Temple and Schur bounds for Cr₃Ni as a cubane

Sites 1, 3, 4 are Cr³⁺ (s = 3/2); site 2 is Ni²⁺ (s = 1). H = Σ J Sᵢ·Sⱼ over 6 bonds (model values, cm⁻¹):
J = 22 on 3–4
J = 20 on 1–3, 1–4
J = 8 on 1–2
J = 6 on 2–3, 2–4
Bound E(S), the lowest energy of total spin S, and find the ground state's spin.

Bounds are rounded outwards (lower ones down, upper ones up), and the squared elements w and the terms of Schur's sum are rounded up. Errors and differences come from the printed numbers.

With S(…) summing spins, H is H₀ = 22 S₃·S₄ + 20 S₁·S(3,4) + 6 S(1,3,4)·S₂ plus V = 2 S₁·S₂. If S(3,4) and S(1,3,4) have spins a and b, H₀ has Kambe's levels ε = a(a+1) + 7 b(b+1) + 3 S(S+1) − 126. Also 2 S₁·S₂ ≥ −2×1×(3/2 + 1) = −5.

By Weyl, a sector's nth level is at least its nth ε − 5; ρ is this bound for n = 2. Its first Kambe state has ⟨H⟩ = η ≥ E, where each bond of V adds J × projection factors × the dot product of the groups it joins. V's squared elements w to other states follow from 6j symbols, and only nonzero ones are listed. Temple gives E ≥ η − Σw/(ρ − η) if η < ρ. The Schur complement gives E ≥ L if L < ρ and Σ w/(ε − 5 − L) ≤ η − L.

S = 1/2, 6 multiplets: (a, b) = (1, 1/2) at ε = −116.5, (2, 1/2) at −112.5, (0, 3/2) at −97.5, (1, 3/2) at −95.5, …
  η = −116.5 + 2×(5/3)×(−1) = −719/6, between −119.83334 and −119.83333, and ρ = −117.5.
  To (1, 3/2) at −95.5: w = 2²×5/9 < 2.2223
  Temple: E ≥ −119.83334 − 2.2223/2.33333 ≥ −120.786.
  Schur: L = −119.9477 works, as 2.2223/19.4477 ≤ 0.11428 ≤ 0.11436.

S = 3/2, 9 multiplets: (a, b) = (1, 1/2) at ε = −107.5, (2, 1/2) at −103.5, (0, 3/2) at −88.5, (1, 3/2) at −86.5, …
  η = −107.5 + 2×(5/3)×(1/2) = −635/6, between −105.8334 and −105.8333, and ρ = −108.5.
  To (1, 3/2) at −86.5: w = 2²×25/18 < 5.556
  Temple fails, as η ≥ ρ.
  Schur: L = −108.501 works, as 5.556/17.001 ≤ 0.3269 ≤ 2.6676. Only L < ρ stops L from rising, although V doesn't couple the first state to the second.

Diagonalization certifies −119.940307 ≤ E(1/2) ≤ −119.940306. Errors from that upper end, relative to η − E ≈ −119.83333 + 119.940306 = 0.106976, with Schur and Ritz keeping the lowest Kambe states exactly:
  Weyl: ≥ −121.5 (1458%)
  Temple: ≥ −120.786 (791%)
  1 to 3 states: ≥ −119.9477 (6.9%), ≤ −119.83333 (100%)
  5 states: ≥ −119.940307 (<0.01%), ≤ −119.940306 (<0.01%)
Second-order perturbation theory, −119.83333 − 2.2223/21 ≈ −119.9392, is too high by 1.0% of η − E.

For other spins Weyl gives E(5/2) ≥ −78.5 from (0, 3/2), E(7/2) ≥ −20.5 from (1, 5/2), E(9/2) ≥ 59.5 from (2, 7/2), and no less for the rest. So S = 1/2 is lowest, by between −108.501 + 119.940306 = 11.439306 and −105.8333 + 119.940307 = 14.107007 cm⁻¹.